Bounds on the lowest ²Σ⁺ and ⁴Π levels of BeH₂³⁺ (line with spacings R and 3R/2, R = 1.25 bohr)

Three electrons move in the continuum around fixed nuclei: H(1), H(2) and Be lie on a line in that order, with spacings R and 3R/2, where R = 1.25. In atomic units Ĥ = h₁ + h₂ + h₃ + 1/r₁₂ + 1/r₁₃ + 1/r₂₃, with h = −∇²/2 − 1/r_H(1) − 1/r_H(2) − 4/r_Be. Energies omit the nuclear repulsion, 1/1.25 + 4/1.875 + 4/3.125 ≈ 4.213. The point group is C∞v, of whose rotations about the z axis only multiples of 45° are used to sort the states. In each of the sectors ²Σ⁺ (totally symmetric) and ⁴Π (transforming like x), the levels are E₀ ≤ E₁ ≤ …, with each multiplet counted once. Enclose E₀.

Bounds are rounded outwards (lower ones and ρ down, upper ones up). Percentage gaps come from the printed numbers.

The simplest bound unites the centres. With the hydrogen-like g_A = −∇²/2 − 6/r_A, h = (1/6)g_H(1) + (1/6)g_H(2) + (2/3)g_Be, so dropping the repulsion and filling each g's shells gives at least −40.5 for doublets (1s² 2s) and −27 for quartets (1s 2s 2p). The states of h below −0.85 are counted by the eigenvalues above 1 of its Birman–Schwinger kernel. Expanding that in 1950 Sturmians, with a bound on the rest, shows that eigenvalue number 31 is at most 0.984, so there are only 30: 10×σ + 6×π + 3×δ + φ. Gaussian orbitals |i⟩ approximate those, and 7×σ + 3×π + δ more allow for correlation. Bounds on their residuals prove h ≥ Σ eᵢ|i⟩⟨i| − 0.85(1 − P), where P projects on all 45. These are the main ones used below, with their radius about the centre of charge, their mean inverse distance from each kind of centre (which shows where they sit) and their e:

orbital | √⟨r²⟩ | ⟨1/r_H(1)⟩ | ⟨1/r_H(2)⟩ | ⟨1/r_Be⟩ | e
1σ | 0.933 | 0.32 | 0.54 | 4.00 | −8.865
2σ | 1.25 | 0.60 | 1.19 | 0.80 | −3.401
1π | 1.49 | 0.33 | 0.52 | 1.01 | −2.814
3σ | 1.97 | 0.26 | 0.39 | 1.04 | −2.637
4σ | 1.9 | 0.98 | 0.88 | 0.67 | −2.498
2π | 2.2 | 0.48 | 0.61 | 0.52 | −1.820
5σ | 2.6 | 0.56 | 0.72 | 0.47 | −1.722
1δ | 2.4 | 0.31 | 0.41 | 0.50 | −1.551
1φ | 3.7 | 0.25 | 0.30 | 0.31 | −0.988

Without repulsion a configuration has its bare energy, the sum of its e. Bazley's projection restores part of the repulsion: by Cauchy–Schwarz, 1/r₁₂ is at least the operator that is (Q r₁₂ Q)⁻¹ on a set Q of orbital pairs and 0 elsewhere. One use of it is to split Ĥ into pairs, as half the sum of hᵢ + hⱼ + 2/rᵢⱼ. Each term is then above −11.090 (³Σ⁺) as a triplet and −13.545 (¹Σ⁺) as a singlet. That gives (3/4)(−11.090 − 13.545) ≥ −18.477 for doublets, which have on average 3/2 pairs of each kind, and (3/2)(−11.090) ≥ −16.635 for quartets, whose three pairs are all triplets. With the three projected repulsions kept together, a state with an electron outside P is only known to lie above the other two electrons' bound plus that electron's −0.85. That is a ceiling on the bounds, at −15.536 − 0.85 = −16.386 for doublets and −11.626 − 0.85 = −12.476 for quartets. With all pairs in Q, the sectors with the lowest bounds are:

sector | lowest configuration | bare | configurations | E₀ ≥
²Σ⁺ | (1σ)² 2σ | −8.865 − 8.865 − 3.401 = −21.131 | 3698 | −17.752
²Π | (1σ)² 1π | −8.865 − 8.865 − 2.814 = −20.544 | 5118 | −16.843
²Δ | (1σ)² 1δ | −8.865 − 8.865 − 1.551 = −19.281 | 3740 | ceiling
²Φ | (1σ)² 1φ | −8.865 − 8.865 − 0.988 = −18.718 | 2462 | ceiling
⁴Π | 1σ 2σ 1π | −8.865 − 3.401 − 2.814 = −15.080 | 2429 | −13.149
⁴Σ⁺ | 1σ 2σ 3σ | −8.865 − 3.401 − 2.637 = −14.903 | 1574 | −13.144
⁴Σ⁻ | 1σ (1π)² | −8.865 − 2.814 − 2.814 = −14.493 | 1132 | ceiling
⁴Δ | 1σ 2σ 1δ | −8.865 − 3.401 − 1.551 = −13.817 | 1737 | ceiling
⁴Φ | 1σ 2σ 1φ | −8.865 − 3.401 − 0.988 = −13.254 | 1141 | ceiling

The next bare energies in ²Σ⁺ are (1σ)² 3σ at −20.367, (1σ)² 4σ at −20.228 and (1σ)² 5σ at −19.452. The next bare energies in ⁴Π are 1σ 1π 3σ at −14.316, 1σ 1π 4σ at −14.177 and 1σ 2σ 2π at −14.086. With Q limited to pairs of the lowest orbitals (36 s in all), the ceiling and the first two levels' bounds are:

orbitals | ²Σ⁺ ceiling | E₀ ≥ | E₁ ≥ | ⁴Π ceiling | E₀ ≥ | E₁ ≥
2 | −16.738 | −18.526 | −18.387 | −12.530 | −14.490 | −14.318
4 | −16.734 | −18.522 | −18.383 | −12.525 | −13.563 | −13.496
5 | −16.703 | −18.352 | −18.062 | −12.522 | −13.493 | −13.421
8 | −16.690 | −18.081 | −17.563 | −12.503 | −13.233 | −13.083
12 | −16.680 | −18.064 | −17.280 | −12.496 | −13.222 | −13.076
18 | −16.671 | −18.054 | −17.266 | −12.495 | −13.211 | −12.692
30 | −16.666 | −18.047 | −17.259 | −12.493 | −13.203 | −12.594
36 | −16.613 | −17.989 | −17.194 | −12.486 | −13.182 | −12.578
45 | −16.386 | −17.752 | −16.945 | −12.476 | −13.149 | −12.561

For a normalized ψ of K symmetrized correlated Gaussians, λ = ⟨Ĥ⟩ is an upper bound and r = (Ĥ − λ)ψ is the residual. If λ < ρ ≤ E₁, then (Ĥ − E₀)(Ĥ − ρ) ≥ 0, which gives Temple's E₀ ≥ λ − ‖r‖²/(ρ − λ). Even with half its kinetic energy, h is certified to stay above −18.5. So with T the electrons' kinetic energy and any s > 0, Ĥ + c ≥ (T + s)/2 for c = 55.5 + s/2. Dividing the product by Ĥ + c discounts the residual's short wavelengths, and gives the weighted bound E₀ ≥ λ − μ(ρ + c)/(ρ − λ) for a certified μ ≥ 2⟨r|(T + s)⁻¹|r⟩. Both norms are rounded up far enough to cover the rounding of λ.

²Σ⁺ has ρ = −16.945, s = 20 and c = 65.5:

K | λ | ‖r‖² | μ | Temple's bound | weighted bound | seconds
4 | −17.374 | 83.2 | 0.261 | −211.4 | −46.915 | 0.1
8 | −17.504 | 43.5 | 0.0851 | −95.4 | −24.896 | 0.2
16 | −17.548 | 39.1 | 0.0433 | −82.4 | −21.035 | 0.6
32 | −17.569 | 21.0 | 0.0122 | −51.3 | −18.519 | 1.4
64 | −17.575 | 11.7 | 0.00294 | −36.2 | −17.802 | 5.3
128 | −17.5764 | 5.50 | 0.000541 | −26.29 | −17.6181 | 21
256 | −17.57661 | 3.00 | 8.70×10⁻⁵ | −22.33 | −17.58330 | 89

In the last row ρ − λ = 0.63161, so the weighted bound subtracts 8.70×10⁻⁵·48.555/0.63161 ≤ 0.00669.

⁴Π has ρ = −12.561, s = 20 and c = 65.5 (its Gaussians also reach ⁴Φ, which Bazley's bound puts above −12.476):

K | λ | ‖r‖² | μ | Temple's bound | weighted bound | seconds
4 | −12.917 | 53.5 | 0.181 | −163.2 | −39.833 | 0.1
8 | −13.027 | 35.8 | 0.0814 | −89.9 | −22.275 | 0.4
16 | −13.085 | 24.7 | 0.0428 | −60.3 | −17.410 | 1.1
32 | −13.112 | 14.5 | 0.0161 | −39.5 | −14.659 | 3.7
64 | −13.121 | 10.9 | 0.00573 | −32.6 | −13.663 | 11
128 | −13.124 | 4.89 | 0.00148 | −21.81 | −13.264 | 42
256 | −13.1248 | 3.37 | 0.000360 | −19.11 | −13.1587 | 170

In the last row ρ − λ = 0.5638, so the weighted bound subtracts 0.000360·52.939/0.5638 ≤ 0.0339.

Here are the lower bounds together. In brackets is each one's gap to the best upper bound, relative to the ionization energy (the ion's ground energy, from a separate trial function, less this level's upper bound: −15.367 + 17.576 = 2.209 for ²Σ⁺) and the mean electron repulsion (1.716 for ⁴Π).

method | ²Σ⁺ | ⁴Π
united centres | −40.5 (1038%) | −27 (809%)
bare | −21.131 (161%) | −15.080 (114%)
pairs | −18.477 (41%) | −16.635 (205%)
Bazley, 45 orbitals | −17.752 (7.9%) | −13.149 (1.4%)
Temple | −22.33 (215%) | −19.11 (349%)
weighted | −17.58330 (0.30%) | −13.1587 (2.0%)
E₀ ∈ | [−17.58330, −17.57661] | [−13.149, −13.1248]

⁴Π − ²Σ⁺ is in [4.42761, 4.45850], and the first row whose bound on ⁴Π proves that order is "bare". Adding at least 4.213 for the centres puts ²Σ⁺ above −13.371, at least 0.726 above separated ground-state Be²⁺ + H + H⁺ (at most −(4 − 5/16)² − 1/2 ≤ −14.097, by a screened 1s² trial function). Adding at least 4.213 for the centres puts ⁴Π above −8.936, at least 0.064 above separated ground-state Be³⁺ + H + H (−8 − 1/2 − 1/2 = −9). The lowest doublet is ²Σ⁺, as the same methods give ²Π ≥ −16.843 and at least −16.386 in every other sector. With only ⁴Σ⁺ ≥ −13.144 from Bazley's projection, this does not prove ⁴Π to be the lowest quartet. The last trial functions have these means, which are not bounds (Σ runs over the electrons or their pairs, and equivalent centres are averaged):

state | kinetic energy | r₁₂ | Σ1/rᵢⱼ | Σ1/r_H(1) | Σ1/r_H(2) | Σ1/r_Be
²Σ⁺ | 14.661 | 1.75 | 3.179 | 1.541 | 2.338 | 7.884
⁴Π | 10.258 | 2.14 | 1.716 | 1.451 | 2.279 | 5.342